Kambe's coupling scheme for a Heisenberg magnet on a tetrahedron

Site i has spin sᵢ and spin vector Sᵢ (ħ = 1). Find the lowest eigenvalue E₀, and the fields h at which the magnetization jumps when −hΣᵢ Sᵢᶻ is added, for
  (a) H = 3S₁·S₂ + 2S₁·S₃ + 2S₁·S₄ + 2S₂·S₃ + 2S₂·S₄ + 6S₃·S₄, with all spins 1/2
  (b) H = 6S₁·S₂ + 3S₁·S₃ + 3S₁·S₄ + 3S₂·S₃ + 3S₂·S₄ + S₃·S₄, with all spins 1
  (c) H = −2S₁·S₂ + 3S₁·S₃ + 3S₁·S₄ + 3S₂·S₃ + 3S₂·S₄ + S₃·S₄, with all spins 2

(a) Let A = S₁ + S₂, B = S₃ + S₄, S = A + B. Then
  H = 3S₁·S₂ + 6S₃·S₄ + 2A·B = (1/2)A² + 2B² + S² − 27/4.
These squares commute, a group of spin p has the square p(p + 1), and only the triangle rule ties their spins. For each spin of each group, keep the least sum of the terms within it, with the spins of its two parts that reach it:
  For A, spin 0 gives 0; 1 gives 1
  For B, spin 0 gives 0; 1 gives 4
  For S, spin 0 from (0, 0) gives 0; 1 from (1, 0) gives 1 + 2 = 3; 2 from (1, 1) gives 1 + 4 + 6 = 11

So E₀ = −27/4, at total spin 0. Every square is at its own optimum. The slopes of the lower convex hull of the last line are the fields: the magnetization jumps to 1 at h = 3 and to 2 at h = 8.

(b) With the same groups,
  H = 6S₁·S₂ + S₃·S₄ + 3A·B = (3/2)A² − B² + (3/2)S² − 14.
The least partial sums are
  For A, spin 0 gives 0; 1 gives 3; 2 gives 9
  For B, spin 0 gives 0; 1 gives −2; 2 gives −6
  For S, spin 0 from (0, 0) gives 0; 1 from (1, 2) gives 3 − 6 + 3 = 0; 2 from (0, 2) gives −6 + 9 = 3; 3 from (1, 2) gives 3 − 6 + 18 = 15; 4 from (2, 2) gives 9 − 6 + 30 = 33

So E₀ = −14, at total spin 0 or 1. Minimizing each square separately would give −20, 43% too low. The magnetization jumps to 2 at h = 3, to 3 at h = 12 and to 4 at h = 18.

(c) With the same groups,
  H = −2S₁·S₂ + S₃·S₄ + 3A·B = −(5/2)A² − B² + (3/2)S² + 6.
The least partial sums are
  For A, spin 0 gives 0; 1 gives −5; 2 gives −15; 3 gives −30; 4 gives −50
  For B, spin 0 gives 0; 1 gives −2; 2 gives −6; 3 gives −12; 4 gives −20
  For S, spin 0 from (4, 4) gives −50 − 20 = −70; 1 from (4, 4) gives −50 − 20 + 3 = −67; 2 from (4, 4) gives −50 − 20 + 9 = −61; 3 from (4, 4) gives −50 − 20 + 18 = −52; 4 from (4, 4) gives −50 − 20 + 30 = −40; 5 from (4, 4) gives −50 − 20 + 45 = −25; 6 from (4, 4) gives −50 − 20 + 63 = −7; 7 from (4, 4) gives −50 − 20 + 84 = 14; 8 from (4, 4) gives −50 − 20 + 108 = 38

So E₀ = −70 + 6 = −64, at total spin 0. Every square is at its own optimum. The magnetization jumps to 1 at h = 3, to 2 at h = 6, to 3 at h = 9, to 4 at h = 12, to 5 at h = 15, to 6 at h = 18, to 7 at h = 21 and to 8 at h = 24.